Choosing moments to bound the energy of a six-site cluster with 11 bonds in the attractive Hubbard model

The six sites have one orbital each, and the 11 bonds are 1–2–3–4–5–6, 1–3, 1–4, 1–6, 2–6, 3–5 and 4–6. The Hamiltonian is H = −t Σ hᵢⱼ + U Σ nᵢ↑nᵢ↓, where hᵢⱼ = Σσ (c†ᵢσ cⱼσ + h.c.) hops along a bond. Here t = 1 and U = −4, so energies are in units of t.

E₀ is the lowest energy of this finite lattice model with seven electrons. Which of 10 families of constraints raise a lower bound on it most cheaply?

Bounds are rounded outwards (lower ones down, upper ones up). Unless stated otherwise, gaps and percentages come from the printed numbers.

The one-electron levels are −3.714, −0.618, 0, 0.483, 1.618 and 2.231, so seven free electrons leave an open shell, with one in the orbital at 0.483, at a total of −8.18. With the interaction, the best determinant found gives E₀ ≤ −16.710, and a Lanczos vector of spin 1/2 over 300 determinants gives E₀ ≤ −17.394. Their difference, 0.684, serves as the correlation energy.

A ground state chosen with total Sᶻ = ½ makes the matrix ⟨A†B⟩ positive semidefinite for A, B in any list of operators, and has ⟨A†(Σnᵢ − 7)⟩ = ⟨A†(Sᶻ − ½)⟩ = 0, so the least ⟨H⟩ under these conditions is a lower bound. The first list has 1, cᵢσ, nᵢ, nᵢ↑nᵢ↓, cᵢ↑cᵢ↓, the spins Sᵢ and their adjoints. Averaging over the four permutations of the sites that preserve H leaves 91 unknown moments, and the bound is −20.181, which up to rounding is the free value plus U for three pairs. No state has the optimal moments found. They make site 3 empty, single and double with probabilities p₀ = 0.299, p₁ = 0.019 and p₂ = 0.682, for which Cauchy–Schwarz limits √(⟨h₁₃⟩² + ⟨h₂₃⟩² + ⟨h₃₄⟩² + ⟨h₃₅⟩²) to √(8p₁)(√p₀ + √p₂) = 0.54, yet they have √(0.615² + 0.727² + 0.615² + 0.727²) = 1.35.

At site 2 the equations of motion are
  [c₂↑, H] = −c₁↑ − c₃↑ − c₆↑ − 4n₂↓c₂↑,
  [n₂↓c₂↑, H] = −4n₂↓c₂↑ − (n₂↓c₁↑ − S⁻₂c₁↓ + c†₁↓c₂↑c₂↓) − (n₂↓c₃↑ − S⁻₂c₃↓ + c†₃↓c₂↑c₂↓) − (n₂↓c₆↑ − S⁻₂c₆↓ + c†₆↓c₂↑c₂↓).
They suggest some of these 10 candidates, each taken together with adjoints, spin-rotated images and i ↔ j:
- Hubbard operators: nᵢ↓cᵢ↑ on the 6 sites
- bond hops: c†ᵢσ cⱼσ′ on the 11 bonds
- spin-dressed electrons: Sᶻᵢcⱼ↑ + S⁻ᵢcⱼ↓ on the 11 bonds
- pair-dressed holes: c†ⱼ↓cᵢ↑cᵢ↓ on the 11 bonds
- electron triples: cᵢ↑cᵢ↓cⱼ↑ on the 11 bonds
- spin twists: Sᵢ×Sⱼ on the 11 bonds
- distant charge dressings: nᵢcₖ↑ on the 4 pairs i, k two bonds apart
- distant pair dressings: c†ₖ↓cᵢ↑cᵢ↓ on the 4 pairs i, k two bonds apart
- two-site density matrices: ρ ⪰ 0 on the 11 bonds
- three-site density matrices: ρ ⪰ 0 on the 18 connected triples

Each round tries every candidate left. The table gives the share of the remaining gap that it closes, and in brackets the moments that it adds. Of those that close at least 2% and a third of the round's largest share, the best per added moment is kept. A row ends when its family is kept. We stop after six rounds. Figures for sets whose bounds aren't printed use unrounded values.

candidate | round 1 | round 2 | round 3 | round 4 | round 5 | round 6
Hubbard operators | 70% (36)
bond hops | 61% (227) | 8% (213) | 18% (209) | 13% (195) | 28% (135) | 15% (135)
spin-dressed electrons | 32% (203) | 13% (222) | 13% (287) | 14% (349) | 40% (379) | 39% (379)
pair-dressed holes | 0% (166) | 20% (202) | 24% (272) | 27% (292)
electron triples | 0% (189) | 0% (173) | 0.2% (135) | 0.1% (135) | 30% (0)
spin twists | 0% (54) | 0% (54) | 0.3% (54) | 0.4% (54) | 0.5% (54) | 0% (54)
distant charge dressings | 0% (54) | 21% (62) | 28% (84)
distant pair dressings | 0% (46) | 25% (60)
two-site density matrices | 20% (22) | 5% (0) | 5% (0) | 7% (0) | 5% (0) | 1% (0)
three-site density matrices | 70% (915) | 59% (879) | 57% (851) | 51% (823) | 61% (659) | 54% (659)

round | added | moments | largest block | seconds for the kept set | E₀ ≥ | gap/correlation energy
1 | Hubbard operators | 127 | 8 | 0.08 | −18.227 | 122%
2 | distant pair dressings | 187 | 10 | 0.08 | −18.019 | 91%
3 | distant charge dressings | 271 | 14 | 0.1 | −17.842 | 65%
4 | pair-dressed holes | 563 | 21 | 0.4 | −17.723 | 48%
5 | electron triples | 563 | 21 | 0.5 | −17.623 | 33%
6 | spin-dressed electrons | 942 | 28 | 1.4 | −17.534 | 20%

The distant pair dressings work together with the Hubbard operators: they raise the bound by under 0.001 in round 1, but by 0.208 in round 2. Once the Hubbard operators are in, the gain from three-site density matrices falls from 1.958 to 0.488. Leaving one family out of the final set multiplies its gap by 9.9 (Hubbard operators), 1.66 (distant pair dressings), 1.63 (distant charge dressings), 2.7 (pair-dressed holes), 1.42 (electron triples) and 1.64 (spin-dressed electrons).

Here are some uncertified moments of the optima found, beside the symmetry-averaged trial state's. Spin correlations are left out where the energy needn't fix them yet.

moment | round 1 | round 2 | round 6 | trial state
⟨n₁⟩ | 0.970 | 0.975 | 0.884 | 0.794
⟨n₂⟩ | 1.313 | 1.282 | 1.268 | 1.310
⟨n₃⟩ | 1.217 | 1.243 | 1.347 | 1.396
⟨n₁↑n₁↓⟩ | 0.352 | 0.348 | 0.279 | 0.211
⟨n₂↑n₂↓⟩ | 0.532 | 0.503 | 0.488 | 0.491
⟨n₃↑n₃↓⟩ | 0.496 | 0.511 | 0.549 | 0.572
⟨h₁₂⟩ | 0.755 | 0.781 | 0.770 | 0.798
⟨h₁₃⟩ | 0.567 | 0.528 | 0.544 | 0.576
⟨h₁₄⟩ | 0.742 | 0.746 | 0.753 | 0.766
⟨h₂₃⟩ | 0.667 | 0.675 | 0.634 | 0.634
⟨S₁·S₂⟩ | – | – | −0.030 | −0.027
⟨S₁·S₃⟩ | – | – | −0.023 | −0.024
⟨S₁·S₄⟩ | – | – | −0.029 | −0.029
⟨S₂·S₃⟩ | – | – | −0.028 | −0.028

The mean occupations per one-electron orbital, each rounded on its own, are:

level | round 1 | round 2 | round 6 | trial state
−3.714 | 1.986 | 1.973 | 1.942 | 1.942
−0.618 | 1.860 | 1.872 | 1.815 | 1.854
0.000 | 1.564 | 1.593 | 1.763 | 1.873
0.483 | 1.186 | 1.125 | 1.063 | 0.997
1.618 | 0.227 | 0.249 | 0.186 | 0.127
2.231 | 0.178 | 0.188 | 0.231 | 0.208

With the multipliers checked in interval arithmetic, the families kept give −17.534 ≤ E₀ ≤ −17.394. For other values of U, here is the bracket with the first list and Hubbard operators, and the share of it that one more family closes.

U | −8 | −2 | 1 | 2 | 4 | 8 | 16
E₀ ≤ | −28.223 | −12.529 | −6.216 | −4.401 | −1.219 | 3.706 | 12.232
E₀ ≥ | −29.569 | −12.862 | −6.322 | −4.791 | −2.226 | 2.314 | 10.705
bond hops | 4% | 21% | 38% | 19% | 8% | 6% | 5%
spin-dressed electrons | 8% | 24% | 59% | 58% | 52% | 57% | 59%
pair-dressed holes | 17% | 26% | 18% | 11% | 6% | 3% | 2%
electron triples | 0% | 0% | 0% | 0% | 0% | 0.1% | 5%
spin twists | 0% | 0% | 0% | 0% | 0% | 0% | 0%
distant charge dressings | 16% | 30% | 24% | 12% | 7% | 6% | 5%
distant pair dressings | 20% | 31% | 20% | 14% | 10% | 7% | 4%
two-site density matrices | 4% | 10% | 16% | 14% | 11% | 16% | 35%
three-site density matrices | 52% | 70% | 71% | 64% | 48% | 49% | 56%